Ground-state positivity for the XY model in a field on an open chain of four sites

Each site has a spin ½ with Pauli matrices X, Y, Z, and a string is a product of these. Without a trial state, bound ⟨O⟩ from below in every ground state, for
  (a) H = −3X₁X₂ − X₂X₃ − 3X₃X₄ − 2Y₁Y₂ − Y₂Y₃ − 2Y₃Y₄ − 5X₁ − 3X₂ − 3X₃ − 5X₄
    O = X₄
  (b) H = −X₁X₂ − X₂X₃ − X₃X₄ − 2Y₁Y₂ − Y₂Y₃ − 2Y₃Y₄ − X₁ − X₂ − X₃ − X₄
    O = Y₃Y₄
  (c) H = −X₁X₂ − X₂X₃ − X₃X₄ − 3Y₁Y₂ − 3Y₂Y₃ − 3Y₃Y₄ − X₁ − X₂ − X₃ − X₄
    O = Y₁Y₂

Lower bounds are rounded down. Percentages come from the rounded numbers as printed.

(a) No operator A can lower a ground state's energy E₀, so ⟨A†[H, A]⟩ = ⟨A†(H − E₀)A⟩ ≥ 0. Write Re for the Hermitian part. Squares have nonnegative means in any state. A commutator with H has mean 0 in any eigenstate. Take
  A₁ = Z₄ − iY₄
    [H, A₁] = 6iX₃Y₄ − 6X₃Z₄ − 4iY₃X₄ + 10iY₄ − 10Z₄
    Re(A₁†[H, A₁]) = −20 + 12X₃X₄ − 12X₃ + 20X₄ + 4Y₃Y₄
  A₂ = 5 − 5X₄ − 3X₃X₄ − Y₃Y₄ + 3X₃
    A₂² = 69 − 68X₄ − 60X₃X₄ − 10Y₃Y₄ + 60X₃ − 6Z₃Z₄
  i[H, Y₃Z₄]/2 = X₂Z₃Z₄ + 2X₄ + 3Z₃Z₄ − 5Y₃Y₄, whose mean is 0
Let W = 5Re(A₁†[H, A₁]) + A₂² + 2(i[H, Y₃Z₄]/2), and compare it with O term by term:
operator | coefficient in W | in 36·O
X₄ | 5·20 − 68 + 2·2 = 36 | 36
X₃X₄ | 5·12 − 60 = 0 | 0
X₃ | 5·(−12) + 60 = 0 | 0
Y₃Y₄ | 5·4 − 10 + 2·(−5) = 0 | 0
Z₃Z₄ | −6 + 2·3 = 0 | 0
X₂Z₃Z₄ | 2 | 0
1 | 5·(−20) + 69 = −31 | 0
So 36·O = W + 31 − 2X₂Z₃Z₄. As ⟨W⟩ ≥ 0 and no string's mean exceeds 1 in size, ⟨O⟩ ≥ (31 − 2)/36 = 29/36 ≥ 0.8055.

Numerically (uncertified) the mean is 0.976, of which the bound proves 83%.

(b) Take
  A₁ = 5X₄ − 3iY₃Z₄
    [H, A₁] = −6X₂Z₃Z₄ + 20iY₃Z₄ − 12X₄ − 6Z₃Z₄ + 6Y₃Y₄
    Re(A₁†[H, A₁]) = −120 + 18X₂X₃ + 136Y₃Y₄ + 18X₃ + 18X₄
  A₂ = 2Y₃Y₄ − X₄ + iX₂Z₃Y₄ + iZ₃Y₄
    A₂†A₂ = 7 − 4X₂X₃ − 4X₃ + 2X₂Z₃Z₄ + 2Z₃Z₄ + 2X₂
  i[H, Y₃Z₄]/2 = X₂Z₃Z₄ + 2X₄ + Z₃Z₄ − Y₃Y₄, whose mean is 0
Let W = 2Re(A₁†[H, A₁]) + 9A₂†A₂ − 18(i[H, Y₃Z₄]/2):
operator | in W | in 290·O
Y₃Y₄ | 2·136 − 18·(−1) = 290 | 290
X₂X₃ | 2·18 + 9·(−4) = 0 | 0
X₃ | 2·18 + 9·(−4) = 0 | 0
X₄ | 2·18 − 18·2 = 0 | 0
X₂Z₃Z₄ | 9·2 − 18 = 0 | 0
Z₃Z₄ | 9·2 − 18 = 0 | 0
X₂ | 9·2 = 18 | 0
1 | 2·(−120) + 9·7 = −177 | 0
So 290·O = W + 177 − 18X₂. Thus ⟨O⟩ ≥ (177 − 18)/290 = 159/290 ≥ 0.5482.

Numerically the mean is 0.594, of which the bound proves 92%.

(c) Take
  A₁ = 4X₁ − 3iZ₁Y₂
    [H, A₁] = −6Z₁Z₂X₃ + 24iZ₁Y₂ − 18X₁ + 6Y₁Y₂ − 6Z₁Z₂
    Re(A₁†[H, A₁]) = −144 + 18X₂X₃ + 150Y₁Y₂ + 18X₁ + 18X₂
  A₂ = 6 − 9Y₁Y₂ − 2iY₁Z₂X₃ − 2iZ₁Y₂ − 2iY₁Z₂
    A₂†A₂ = 129 − 108Y₁Y₂ − 36X₂X₃ − 36X₁ − 36X₂ + 8X₁X₂X₃ + 8X₃ + 8X₁X₂
Let W = 2Re(A₁†[H, A₁]) + A₂†A₂:
operator | in W | in 192·O
Y₁Y₂ | 2·150 − 108 = 192 | 192
X₂X₃ | 2·18 − 36 = 0 | 0
X₁ | 2·18 − 36 = 0 | 0
X₂ | 2·18 − 36 = 0 | 0
X₁X₂X₃ | 8 | 0
X₃ | 8 | 0
X₁X₂ | 8 | 0
1 | 2·(−144) + 129 = −159 | 0
So 192·O = W + 159 − 8X₁X₂X₃ − 8X₃ − 8X₁X₂. Thus ⟨O⟩ ≥ (159 − 8 − 8 − 8)/192 = 45/64 ≥ 0.7031.

Numerically the mean is 0.800, of which the bound proves 88%.